10 to 400 bosons with springs and a Gaussian force in one dimension

N identical bosons move in the one-dimensional continuum at zero total momentum, with H = Σpᵢ²/2m + Σv(rᵢⱼ) and
v(r) = r² + 10 exp(−r²).
Units are ħ = m = 1. Bound ε, the ground-state energy divided by the number of pairs N(N − 1)/2, for N = 10, 16, 80 and 400.

Bounds are rounded outwards (lower ones down, upper ones up), as are the terms that add up to them. Percentages come from the printed numbers.

H is the sum over pairs of h = ap² + v with a = 2/N, so ε is at least h's lowest level (Hall–Post). Averaging over triples or quadruples instead needs the ground state of three or four bosons with ħ²/m = 3a/2 or 2a, which Temple's inequality can enclose. A real state also has a structure factor S(q) = 1 + (N − 1)⟨exp(iq·r)⟩ ≥ 0, which the pair problem ignores. Any φ with a positive Fourier transform makes use of it: Σφ(rᵢⱼ) ≥ −Nφ(0)/2, so ε is at least the lowest level of h − φ, less φ(0)/(N − 1). For φ = Σc exp(−(r/b)²) the condition is Σcb exp(−b²q²/4) > 0, which is checked for all q. Where S is negative, φ is fitted with up to two, four and six Gaussians, and a fit is shown only if it closes a further 1% of the gap. From above, a Gaussian in which r has variance s gives ε ≤ a/4s + s + 10/√(1 + 2s), and a Hartree state puts every particle in one even orbital of freer shape.

N = 10. At a = 0.2, ε ≥ 4.22. Three bosons could give at most 15.73/3, but no gain was certified. Four bosons could give at most 33.65/6, but no gain was certified. The lowest level of h has S(1.92) ≈ −6.25, which no real state can have. With φ = 12.7 exp(−r²) − 8.4 exp(−(r/1.5)²), ε ≥ 5.48 − 4.3/9 ≥ 5.00 (0.2 s). With φ = 24.8 exp(−(r/1.2)²) − 36.1 exp(−(r/1.8)²) + 18.1 exp(−(r/2.5)²) − 2.8 exp(−(r/3.5)²), ε ≥ 5.95 − 4/9 ≥ 5.50 (0.6 s). At s = 1.84, ε ≤ 0.03 + 6.47 = 6.50, and the Hartree state gives 6.34.

N = 16. At a = 0.125, ε ≥ 4.03. Three bosons could give at most 15.29/3, but no gain was certified. Four bosons could give at most 33.09/6, but no gain was certified. The lowest level of h has S(1.94) ≈ −11.6, which no real state can have. With φ = 15.9 exp(−r²) − 11.3 exp(−(r/1.4)²), ε ≥ 5.50 − 4.6/15 ≥ 5.19 (0.3 s). With φ = 29.2 exp(−(r/1.2)²) − 38.9 exp(−(r/1.7)²) + 15.7 exp(−(r/2.4)²) − 1.8 exp(−(r/3.5)²), ε ≥ 5.92 − 4.2/15 ≥ 5.64 (0.7 s). At s = 1.84, ε ≤ 0.02 + 6.47 = 6.49, and the Hartree state gives 6.32.

N = 80. At a = 0.025, ε ≥ 3.63. Three bosons could give at most 14.23/3, but no gain was certified. Four bosons could give at most 31.64/6, but no gain was certified. The lowest level of h has S(2.02) ≈ −72.1, which no real state can have. With φ = 16.2 exp(−(r/0.99)²) − 11.4 exp(−(r/1.4)²), ε ≥ 5.38 − 4.8/79 ≥ 5.31 (0.3 s). With φ = 28 exp(−(r/1.2)²) − 35.8 exp(−(r/1.7)²) + 13.6 exp(−(r/2.4)²) − 1.5 exp(−(r/3.4)²), ε ≥ 5.78 − 4.3/79 ≥ 5.72 (0.8 s). With six Gaussians, ε ≥ 5.83 − 4.2/79 ≥ 5.77 (1.3 s). At s = 1.82, ε ≤ 0.01 + 6.47 = 6.48, and the Hartree state gives 6.29.

N = 400. At a = 0.005, ε ≥ 3.45. The lowest level of h has S(2.04) ≈ −384, which no real state can have. With φ = 16 exp(−(r/0.98)²) − 11.1 exp(−(r/1.4)²), ε ≥ 5.19 − 4.9/399 ≥ 5.17 (1.0 s). With φ = 26.3 exp(−(r/1.2)²) − 33.2 exp(−(r/1.7)²) + 11.7 exp(−(r/2.3)²) − 0.5 exp(−(r/3.3)²), ε ≥ 5.71 − 4.3/399 ≥ 5.69 (2.4 s). With six Gaussians, ε ≥ 5.77 − 4.2/399 ≥ 5.75 (3.0 s). At s = 1.82, ε ≤ 0.01 + 6.47 = 6.48, and the Hartree state gives 6.28.

Summary. The Hall–Post gap runs up to the Hartree bound, so it includes that state's own error. It is relative to the Hartree state's height above min v ≈ 3.30, and the next column gives the share of it that this step closes.
N | Hall–Post gap | φ | energy per particle
10 | 70% | 60% | [24.75, 28.53]
16 | 76% | 70% | [42.30, 47.40]
80 | 89% | 80% | [227.9, 248.5]
400 | 95% | 81% | [1147, 1253]